Casimir bounds for spins 1 on a centred cuboctahedron

All 13 sites have spin s = 1. H = Σ J Sᵢ·Sⱼ over 36 bonds:
J = 2 on the path 1–2–…–12, 1–3, 1–6, 1–7, 2–8, 2–9, 3–5, 4–9, 4–10, 5–11, 6–11, 7–12, 8–12, 10–12
J = 1 on 1–13, 2–13, 3–13, 4–13, 5–13, 6–13, 7–13, 8–13, 9–13, 10–13, 11–13, 12–13
Bound E₀, the lowest of its 1,594,323 energies, by splitting H into solvable pieces.

Bounds are rounded outwards (lower ones down, upper ones up). Gaps, the slack and its shares come from the printed numbers.

If H is a sum of pieces, E₀ is at least the sum of their lowest eigenvalues. S(A) sums the spins on the sites A, so S(A)² = Σ s(s+1) + 2Σ Sᵢ·Sⱼ. Two such spins of sizes a and b, coupled to c (written a ⊗ b → c), have S(A)·S(B) = [c(c+1) − a(a+1) − b(b+1)]/2. Images are under the 48 symmetries generated by (1 2)(4 5)(6 9)(7 8)(10 11), (2 3)(4 9)(5 8)(6 7)(11 12) and (1 6 11 10 9 2)(3 7 5 12 4 8).

Minimizing each bond, E₀ ≥ −24×2×1×(1 + 1) − 12×1×(1 + 1) = −120. That would need S₁₃·S(1…12) = −12×2 = −24, below its minimum −13.

A star is a site with some of its neighbours. A linear program shares the couplings among stars:
  S₁·S(2,3,6,7,13) ≥ −1×(5 + 1) = −6 [12 images]
Pairs in several pieces get their full J: 2×1 = 2 on 1–2 (and pairs equivalent by symmetry). So E₀ ≥ −12×6 = −72. No weights do better: ⟨Sᵢ·Sⱼ⟩ = −1.25 on 1–2; −1 on 1–13 (and images) obeys all such inequalities at this energy. But it makes S(1,2,3,13)² = 8 + 2×(−3×1.25 − 3×1) = −5.5, below its minimum 0.

Adding triangles and tetrahedra:
  0.25 S(1,2,3,13)² ≥ 0 [8 images]
  0.75 S(1,2,3)² ≥ 0 [8 images]
Pairs in several pieces get their full J: 1.5 + 0.5 = 2 on 1–2; 2×0.5 = 1 on 1–13 (and pairs equivalent by symmetry). Subtract the squares' s(s+1) terms, 26×2 = 52. So E₀ ≥ −52. Bicliques such as S(1,13)·S(2,3,6,7) gain nothing.

S(A)², S(B)² and S(A)·S(B) commute, so mixed pieces are solvable too, bonded or not:
  0.36 S₁·S(2,3,6,7,13) + 0.06 S(2,3,6,7,13)² is least at 1 ⊗ 3 → 2: 0.36×(−4) + 0.06×12 = −0.72 [12 images]
  −0.08 S₁·S(4,5,8,9,13) + 0.02 S(4,5,8,9,13)² is least at 1 ⊗ 2 → 3: −0.08×2 + 0.02×6 = −0.04 [24 images]
  −0.08 S(1,2,3)·S(4,9,10) + 0.03 S(1,2,3)² + 0.03 S(4,9,10)² is least at 3 ⊗ 3 → 6: −0.08×9 + 0.03×12 + 0.03×12 = 0 [12 images]
  0.41 S₁·S(2,3,6,7) + 0.06 S(2,3,6,7)² is least at 1 ⊗ 3 → 2: 0.41×(−4) + 0.06×12 = −0.92 [12 images]
Pairs in several pieces get their full J: 2×0.41 + 2×0.36 + 2×0.12 + 3×0.06 + 3×0.04 − 0.08 = 2 on 1–2; 2×0.12 + 2×0.04 − 4×0.08 = 0 on 1–4; 4×0.12 − 6×0.08 = 0 on 1–5; 4×0.04 − 2×0.08 = 0 on 1–10; 0.36 + 4×0.12 + 8×0.04 − 2×0.08 = 1 on 1–13 (and pairs equivalent by symmetry). Subtract the squares' s(s+1) terms, 11.04×2 = 22.08. So E₀ ≥ −12×0.72 − 24×0.04 − 12×0.92 − 22.08 = −42.72.

Any state's mean energy bounds E₀ from above. A collinear state with 2, 3, 4, 6, 7, 8, 10, 11 down frustrates 1–13, 2–3, 2–8, 3–4, 4–10, 5–13, 6–7, 6–11, 7–8, 9–13, 10–11, 12–13 and gives −16×2 − 8×1 + 4×1 + 8×2 = −20. In a coupled state Sᵢ acts as gᵢS(A) (projection theorem), with g = 1 at first. Joining A to B adds the energy K times the product S(A)·S(B), where K = Σ J gᵢgⱼ over the bonds between them:
  Align S(2,7) to 2: g = 1/2.
  Align S(3,6) to 2: g = 1/2.
  Align S(4,11) to 2: g = 1/2.
  Align S(9,12) to 2: g = 1/2.
  S₈ with S(9,12), 1 ⊗ 2 → 1: product (2 − 2 − 6)/2 = −3, K = 2×2×(1/2) = 2, energy −6; g scales by (2 − 3)/2 = −1/2 and 3/2.
  S(8,9,12) with S₁₀, 1 ⊗ 1 → 1: product (2 − 2 − 2)/2 = −1, K = 2×2×(3/4) = 3, energy −3; g scales by 1/2 and 1/2.
  S(4,11) with S(8,9,10,12), 2 ⊗ 1 → 1: product (2 − 6 − 2)/2 = −3, K = 2×2×(3/8)×(1/2) + 2×2×(1/2)×(1/2) = 1.75, energy −5.25; g scales by (6 − 3)/2 = 3/2 and −1/2.
  S(2,7) with S₁₃, 2 ⊗ 1 → 1: product (2 − 6 − 2)/2 = −3, K = 2×1×(1/2) = 1, energy −3; g scales by (6 − 3)/2 = 3/2 and −1/2.
  S(4,8…12) with S₅, 1 ⊗ 1 → 1: product (2 − 2 − 2)/2 = −1, K = 2×2×(3/4) = 3, energy −3; g scales by 1/2 and 1/2.
  S₁ with S(2,7,13), 1 ⊗ 1 → 1: product (2 − 2 − 2)/2 = −1, K = 2×2×(3/4) + 1×(−1/2) = 2.5, energy −2.5; g scales by 1/2 and 1/2.
  S(1,2,7,13) with S(4,5,8…12), 1 ⊗ 1 → 2: product (6 − 2 − 2)/2 = 1, K = 2×2×(1/16)×(3/8) + 2×2×(−3/32)×(3/8) + 2×1×(−1/4)×(3/8) + 1×(−1/4)×(1/2) + 1×(−1/4)×(1/16) + 2×1×(−1/4)×(−3/32) + 1×(−1/4)×(−1/8) = −19/64, energy −19/64; g scales by 1/2 and 1/2.
  S(1,2,4,5,7…13) with S(3,6), 2 ⊗ 2 → 0: product (0 − 6 − 6)/2 = −6, K = 4×2×(1/4)×(1/2) + 4×2×(3/16)×(1/2) + 2×1×(−1/8)×(1/2) = 1.625, energy −9.75.
So E₀ ≤ −6 − 3×3 − 5.25 − 2.5 − 19/64 − 9.75 = −2099/64, with S = 0.

method | certified E₀ | relative gap to −35.896
36 bonds | ≥ −120.000 | 234%
+ 4395 stars | ≥ −72.000 | 101%
+ 40 triangles and tetrahedra | ≥ −52.000 | 45%
+ 150 bicliques | ≥ −52.000 | 45%
60 pieces as above | ≥ −42.720 | 19%
best mixed pieces found on pairs, ≤ 6 connected sites, stars or bicliques (<0.1 s) | ≥ −42.347 | 18%
SDP, ⟨O†O⟩ ≥ 0 for O linear in the spins (5 moments, <0.1 s) | ≥ −49.001 | 37%
SDP, O quadratic (101 moments, 0.1 s) | ≥ −39.165 | 9.1%
collinear | ≤ −20.000 | 44%
coupled | ≤ −32.796 | 8.6%
matrix-product state (80 multiplets kept, S = 0, 2 s) | ≤ −35.896 | 0

Uncertified ⟨Sᵢ·Sⱼ⟩, averaged over images, in the matrix-product state (coupled state in brackets): −0.706 (−0.642) on 1–2, −0.167 (−0.167) on 1–13. The last split's slack, −35.896 + 42.72 = 6.824, divides among its pieces by how far their means in that state (from unrounded correlations) exceed their minima:
piece | mean | minimum | share with images
0.41 S₁·S(2,3,6,7) + 0.06 S(2,3,6,7)² | −0.732 | −0.92 | 33%
−0.08 S(1,2,3)·S(4,9,10) + 0.03 S(1,2,3)² + 0.03 S(4,9,10)² | 0.14 | 0 | 25%
−0.08 S₁·S(4,5,8,9,13) + 0.02 S(4,5,8,9,13)² | 0.026 | −0.04 | 23%
0.36 S₁·S(2,3,6,7,13) + 0.06 S(2,3,6,7,13)² | −0.61 | −0.72 | 19%